40 spins with all-to-all anisotropic exchange: bounds from sums of squares

40 spins ½ in a fully symmetric state have antiferromagnetic couplings along x and ferromagnetic ones along y, in a field (0, 0, 20). On the 41 states of S = 20, with [S_x, S_y] = iS_z,
H = S_x² − 3 S_y² − 20 S_z.
Bound the lowest eigenvalue E.

Bounds are rounded outwards (lower ones down, upper ones up). Gaps and percentages come from the printed numbers, unless stated otherwise.

A coherent state along the unit vector n has ⟨S_x²⟩ = 390 n_x² + 10, so ⟨H⟩ = 390 n_x² − 1170 n_y² − 400 n_z − 20. At n = (0, √0.9711, 0.17), E ≤ −1224.187. At the unrounded minimum the curvatures of ⟨H⟩/S are 113.58 and 156.00, so harmonic fluctuations would lower its −1224.1880 by (√156.00 − √113.58)²/4, to −1225.0276 (uncertified). With m the projection on the unrounded best n, the states m = 19 and 18 lie 135 and 263 above m = 20, and |⟨20|H|18⟩| ≈ 15.2. Mixing m ≥ 18 gives E ≤ −1225.0632, m ≥ 16 gives E ≤ −1225.0730 and m ≥ 12 gives E ≤ −1225.0732.

Berezin–Lieb. H is an integral over coherent-state projectors, which resolve the identity, of a function found by S_x → 21 n_x and S_x² → 21·21.5 n_x² − 10.5. So E is at least that function's minimum on the sphere. The function is 451.5 n_x² − 1354.5 n_y² − 420 n_z + 21. Adding 1354.5 (n² − 1) and completing squares, E ≥ 21 − 1354.5 − 210²/1354.5 ≥ −1366.059.

Real squares. Adding 3 times the Casimir S_x² + S_y² + S_z² = 420 gives H + 1260 = 4 S_x² + 3 S_z² − 20 S_z. Completing each square, E ≥ −1260 − 10²/3 ≥ −1293.334. Equality would need the sharp values S_x = 0 and S_z ≈ 3.33, against ΔS_x ΔS_y ≥ |⟨S_z⟩|/2 ≈ 1.665.

Complex squares are positive too, and bring in the commutators:
A = 4.0001 S_x + 0.02 iS_y, A†A = 16.00080001 S_x² + 0.0004 S_y² − 0.080002 S_z,
B = 3.0001 S_z − 9.99, B†B = 9.00060001 S_z² − 59.941998 S_z + 99.8001.
With 3.0001 times the Casimir,
H + 1260.042 = 4.0001 S_x² + 0.0001 S_y² + 3.0001 S_z² − 20 S_z = A†A/4.0001 + B†B/3.0001 + r S_y² − 9.99²/3.0001,
where r = 0.0001 − 0.02²/4.0001 ≈ 2.5×10⁻⁹ > 0. So E ≥ −1260.042 − 9.99²/3.0001 ≥ −1293.308.

Diagonalization gives E ≤ −1225.073244, which is about 0.885 below the best coherent state's −1224.1880. Gaps are shares of that 0.885. The ground state's unrounded moments give ⟨A†A/4.0001⟩ ≈ 34, ⟨B†B/3.0001⟩ ≈ 34 and ⟨r S_y²⟩ ≈ 9.7×10⁻⁷. The harmonic estimate is too high by 5.2%. The best sums of squares of polynomials of degree d in the spin give these bounds, beside the (uncertified) moments of their dual solutions. Each row has its own certificate, which isn't printed, so d = 1 can beat the rounded squares above.
d | operators | E ≥ | gap | ⟨S_x²⟩ | ⟨S_y²⟩ | ⟨S_z²⟩ | ⟨S_z⟩ | time
1 | 4 | −1293.306183 | 7710% | 0.01 | 408.90 | 11.09 | 3.33 | 20 ms
2 | 9 | −1225.140726 | 7.6% | 8.39 | 388.26 | 23.35 | 3.44 | 60 ms
3 | 16 | −1225.073267 | 0.0026% | 8.49 | 388.29 | 23.22 | 3.43 | 0.1 s
exact | – | −1225.073245 | – | 8.49 | 388.29 | 23.22 | 3.43 | –

For other spins, with the linear terms multiplied by S/20, the energy, that scale and each method's gap are below. The row S = 20 uses the figures above, and the others unrounded ones.
S | E ≤ | scale | Berezin–Lieb | real squares | d = 1 | d = 2
5 | −75.071 | 0.257 | 14730% | 6620% | 6611% | 36%
10 | −304.232 | 0.461 | 15687% | 7405% | 7400% | 16%
20 | −1225.073 | 0.885 | 15931% | 7713% | 7710% | 7.6%
40 | −4916.759 | 1.74 | 16023% | 7859% | 7857% | 3.7%
80 | −19700.132 | 3.44 | 16066% | 7931% | 7930% | 1.8%